Stability against breakup of charges (−1, +4, −1, −2) of masses (5, 1.5, 1.5, 1)

Four point charges move in continuous three-dimensional space, with H = Σ pᵢ²/2mᵢ + Σᵢ<ⱼ qᵢqⱼ/rᵢⱼ and ħ = 1. Particles 1 to 4 have charges −1, +4, −1, −2 and masses 5, 1.5, 1.5, 1. E is the bottom of the spectrum, at zero total momentum. Labels such as 12 name groups of particles. Is there a bound state, and by how much?

All bounds are rounded outwards (lower ones down, upper ones up). Percentages come from the printed numbers and, except the first trial function's, are rounded down.

By the HVZ theorem the continuum starts at the lowest breakup into two fragments. A trial energy proves binding only against lower bounds on those. A fragment with no attraction counts as 0, and a pair with attraction −g/r and ν = 1/mᵢ + 1/mⱼ has −g²/(2ν). Triples are bounded below by a verified local energy (Barta) or by their pairs. Upper bounds come from Gaussians or from their own breakups. Rounded outwards:
12: g = 4, ν = 13/15, energy [−9.2308, −9.2307]
23: g = 4, ν = 4/3, energy −6
24: g = 8, ν = 5/3, energy −19.2
123: [−13.9416, −13.9188], at least 50% below its pair 12
124: [−23.7959, −23.7416], at least 23% below its pair 24
234: [−21.4840, −21.4417], at least 11% below its pair 24

The breakups are:
fragments | their charges | energy
124 + 3 | +1, −1 | [−23.7959, −23.7416]
234 + 1 | +1, −1 | [−21.4840, −21.4417]
13 + 24 | −2, +2 | −19.2
123 + 4 | +2, −2 | [−13.9416, −13.9188]
12 + 34 | +3, −3 | [−9.2308, −9.2307]
14 + 23 | −3, +3 | −6
134 + 2 | −4, +4 | 0
The lowest is 124 + 3. If the lowest breakup has oppositely charged fragments, their 1/r tail binds them. Here every breakup is of that type. So the system is bound whatever a trial function gives.

A first trial function is exp(−Σ aᵢⱼrᵢⱼ²), with a₁₂ = 3.3, a₂₃ = 0.23, a₂₄ = 5.8 and the rest zero. Its kinetic energy is (3/2)Σaν ≈ (3/2)(3.3 × 13/15 + 0.23 × 4/3 + 5.8 × 5/3) ≈ 19.25. Each ⟨1/r⟩ is √(8/(πΩ)), where Ω is the pair's resistance in a network of conductances aᵢⱼ: Ω₁₂ = 0.3030, Ω₁₃ = 4.651, Ω₁₄ = 0.4754, Ω₂₃ = 4.348, Ω₂₄ = 0.1724, Ω₃₄ = 4.520. The potential energy is −4 × 2.899 + 0.7399 + 2 × 2.314 − 4 × 0.7653 − 8 × 3.843 + 2 × 0.7506 ≈ −38.53. The total, about −19.28, is 19% short of −23.7959.

Sums of such Gaussians, with every aᵢⱼ locally optimized as a random search adds terms, under a growing cap on their widths, give in ball arithmetic the upper bounds U. Margins are relative, and rounded down.
Gaussians | U | margin below −23.7959 | below −23.7416 (no proof) | seconds
1 | −20.09 | −15.6% | −15.4% | 0.02
3 | −23.39 | −1.71% | −1.49% | 0.07
8 | −24.29 | 2.07% | 2.30% | 0.3
20 | −24.5638 | 3.22% | 3.46% | 0.9
60 | −24.6450 | 3.56% | 3.80% | 2.4
200 | −24.6517 | 3.59% | 3.83% | 11

U first passes −23.7959 with eight Gaussians. The system is bound, by at least 0.855. A separate splitting of H into triples gives E ≥ −25.124, so the binding energy is at most 1.39.

In the last trial state (⟨1/r⟩ is rounded so as to raise the energy, and ⟨r⟩ is uncertified):
pairs | qᵢqⱼ | ⟨1/r⟩ | ⟨r⟩ | ⟨r⟩ of the pair alone
12 | −4 | 4.1303 | 0.373 | 0.325
13 | +1 | 1.5475 | 0.928 | –
14 | +2 | 2.7773 | 0.481 | –
23 | −4 | 1.7761 | 0.899 | 0.500
24 | −8 | 4.4693 | 0.342 | 0.313
34 | +2 | 1.4880 | 0.961 | –